Barta's rule for spinless fermions on two tetrahedra that share a corner

The bonds ⟨ij⟩ are 1–2, 1–3, 1–4, 2–3, 2–4, 3–4, 4–5, 4–6, 4–7, 5–6, 5–7, 6–7. N fermions have H = Σ [V nᵢnⱼ − t(cᵢ†cⱼ + cⱼ†cᵢ)]. Does Barta's rule, that E₀ ≥ min Hψ/ψ for positive ψ, apply to the lowest level E₀ of the sector named? Enclose that level.
  (a) N = 2; t = 1; V = 3; odd under the site swap (1 5)(2 6)(3 7) and odd under the site swap (1 5)(2 7)(3 6)
  (b) N = 2; t = −1; V = 2; even under the site swap (1 5)(2 6)(3 7) and odd under the site swap (1 5)(2 7)(3 6)
  (c) N = 2; t = 1; V = −1; odd under the site swap (1 5)(2 6)(3 7) and odd under the site swap (1 5)(2 7)(3 6)

Bounds are rounded outwards (lower ones down, upper ones up).

(a) Label each site by its occupation, and order the creation operators by site. A symmetry relabels them, and reordering gives a sign. The amplitudes (with their weights) are ψ₁ on 1100000 (4), ψ₂ on 1001000 (2), ψ₃ on 1000100 (1), ψ₄ on 1000010 (4), ψ₅ on 0101000 (4), ψ₆ on 0100010 (2), ψ₇ on 0100001 (2). Configurations unrelated to these vanish in this sector. The weight w counts the configurations that share an amplitude, up to a sign. H is symmetric for the squared norm Σ wψ², and ⟨H⟩ = Σ wψ(Hψ)/Σ wψ². Now
  (Hψ)₁ = 2ψ₁ − ψ₂ + ψ₅
  (Hψ)₂ = −2ψ₁ + 3ψ₂ − ψ₃ − 2ψ₄ − 2ψ₅
  (Hψ)₃ = −2ψ₂ − 4ψ₄
  (Hψ)₄ = −ψ₂ − ψ₃ − ψ₄ − ψ₅ − ψ₆ − ψ₇
  (Hψ)₅ = ψ₁ − ψ₂ − ψ₄ + 2ψ₅ − ψ₆ − ψ₇
  (Hψ)₆ = −2ψ₄ − 2ψ₅ − 2ψ₇
  (Hψ)₇ = −2ψ₄ − 2ψ₅ − 2ψ₆
The rule needs every off-diagonal element of H to be negative or zero. Around ψ₂ → ψ₁ → ψ₅ → ψ₂ the elements are −2, 1, −1. An odd number are positive, and changing the signs of amplitudes keeps the elements' product. So they cannot all be made negative, and the rule does not apply.

For an upper bound, ψ = (0, 1, 2, 2, 1, 2, 2) has Hψ = (0, −5, −10, −10, −5, −10, −10) and ⟨H⟩ = (−10 − 20 − 80 − 20 − 40 − 40)/(2 + 4 + 16 + 4 + 8 + 8) = −5.

Making every off-diagonal element negative can only lower E₀, as replacing ψ by |ψ| shows, and then the rule holds. That matrix maps (2, 6, 11, 11, 6, 11, 11) to (−8, −31, −56, −56, −29, −56, −56), so E₀ ≥ −31/6 ≥ −5.1667. Completing squares keeps the signs:
  ⟨ψ|H + 5|ψ⟩ = (1/5)(−2ψ₂ + 5ψ₃ − 4ψ₄)² + (4/7)(7ψ₁ − ψ₂ + ψ₅)² + (1/1120)(128ψ₂ − 49ψ₄ − 30ψ₅)² + (2/5)(−2ψ₄ − 2ψ₅ + 5ψ₆ − 2ψ₇)² + (14/15)(−2ψ₄ − 2ψ₅ + 3ψ₇)² + (511/96)(ψ₄ − 2ψ₅)² ≥ 0,
so E₀ ≥ −5. The bounds meet, so E₀ = −5.

(b) The amplitudes (with their weights) are ψ₁ on 1100000 (4), ψ₂ on 1000010 (4), ψ₃ on 0110000 (2), ψ₄ on 0101000 (4), ψ₅ on 0100001 (2). Now
  (Hψ)₁ = ψ₁ − ψ₃ − ψ₄
  (Hψ)₂ = −ψ₂ − ψ₄ − ψ₅
  (Hψ)₃ = −2ψ₁ + 2ψ₃ + 2ψ₄
  (Hψ)₄ = −ψ₁ − ψ₂ + ψ₃ + ψ₄ + ψ₅
  (Hψ)₅ = −2ψ₂ + 2ψ₄
Around ψ₃ → ψ₁ → ψ₄ → ψ₃ the elements are −2, −1, 1, so again the rule does not apply.

For an upper bound, ψ = (0, 1, 0, 0, 1) has Hψ = (0, −2, 0, 0, −2) and ⟨H⟩ = (−8 − 4)/(4 + 2) = −2.

With its off-diagonal elements made negative, H maps (2, 5, 3, 4, 6) to (−5, −15, −6, −12, −18), so E₀ ≥ −3. Better,
  ⟨ψ|H + 2|ψ⟩ = 4(ψ₂ − ψ₄ − ψ₅)² + 2(−ψ₁ + 2ψ₃ + ψ₄)² + (2/3)(−ψ₁ + 3ψ₄)² + (28/3)ψ₁² ≥ 0,
so E₀ ≥ −2. The bounds meet, so E₀ = −2.

(c) The amplitudes (with their weights) are ψ₁ on 1100000 (4), ψ₂ on 1001000 (2), ψ₃ on 1000100 (1), ψ₄ on 1000010 (4), ψ₅ on 0101000 (4), ψ₆ on 0100010 (2), ψ₇ on 0100001 (2). Now
  (Hψ)₁ = −2ψ₁ − ψ₂ + ψ₅
  (Hψ)₂ = −2ψ₁ − ψ₂ − ψ₃ − 2ψ₄ − 2ψ₅
  (Hψ)₃ = −2ψ₂ − 4ψ₄
  (Hψ)₄ = −ψ₂ − ψ₃ − ψ₄ − ψ₅ − ψ₆ − ψ₇
  (Hψ)₅ = ψ₁ − ψ₂ − ψ₄ − 2ψ₅ − ψ₆ − ψ₇
  (Hψ)₆ = −2ψ₄ − 2ψ₅ − 2ψ₇
  (Hψ)₇ = −2ψ₄ − 2ψ₅ − 2ψ₆
Around ψ₂ → ψ₁ → ψ₅ → ψ₂ the elements are −2, 1, −1, so again the rule does not apply.

For an upper bound, ψ = (0, 1, 1, 1, 1, 1, 1) has Hψ = (0, −6, −6, −6, −6, −6, −6) and ⟨H⟩ = (−12 − 6 − 24 − 24 − 12 − 12)/(2 + 1 + 4 + 4 + 2 + 2) = −6.

With its off-diagonal elements made negative, H maps (6, 12, 10, 10, 11, 10, 10) to (−35, −76, −64, −63, −70, −62, −62), so E₀ ≥ −32/5 = −6.4. Better,
  ⟨ψ|H + 6|ψ⟩ = (2/3)(−ψ₂ + 3ψ₃ − 2ψ₄)² + (4ψ₁ − ψ₂ + ψ₅)² + (1/75)(25ψ₂ − 16ψ₄ − 9ψ₅)² + (4/3)(−ψ₄ − ψ₅ + 3ψ₆ − ψ₇)² + (8/3)(−ψ₄ − ψ₅ + 2ψ₇)² + (248/25)(ψ₄ − ψ₅)² ≥ 0,
so E₀ ≥ −6. The bounds meet, so E₀ = −6.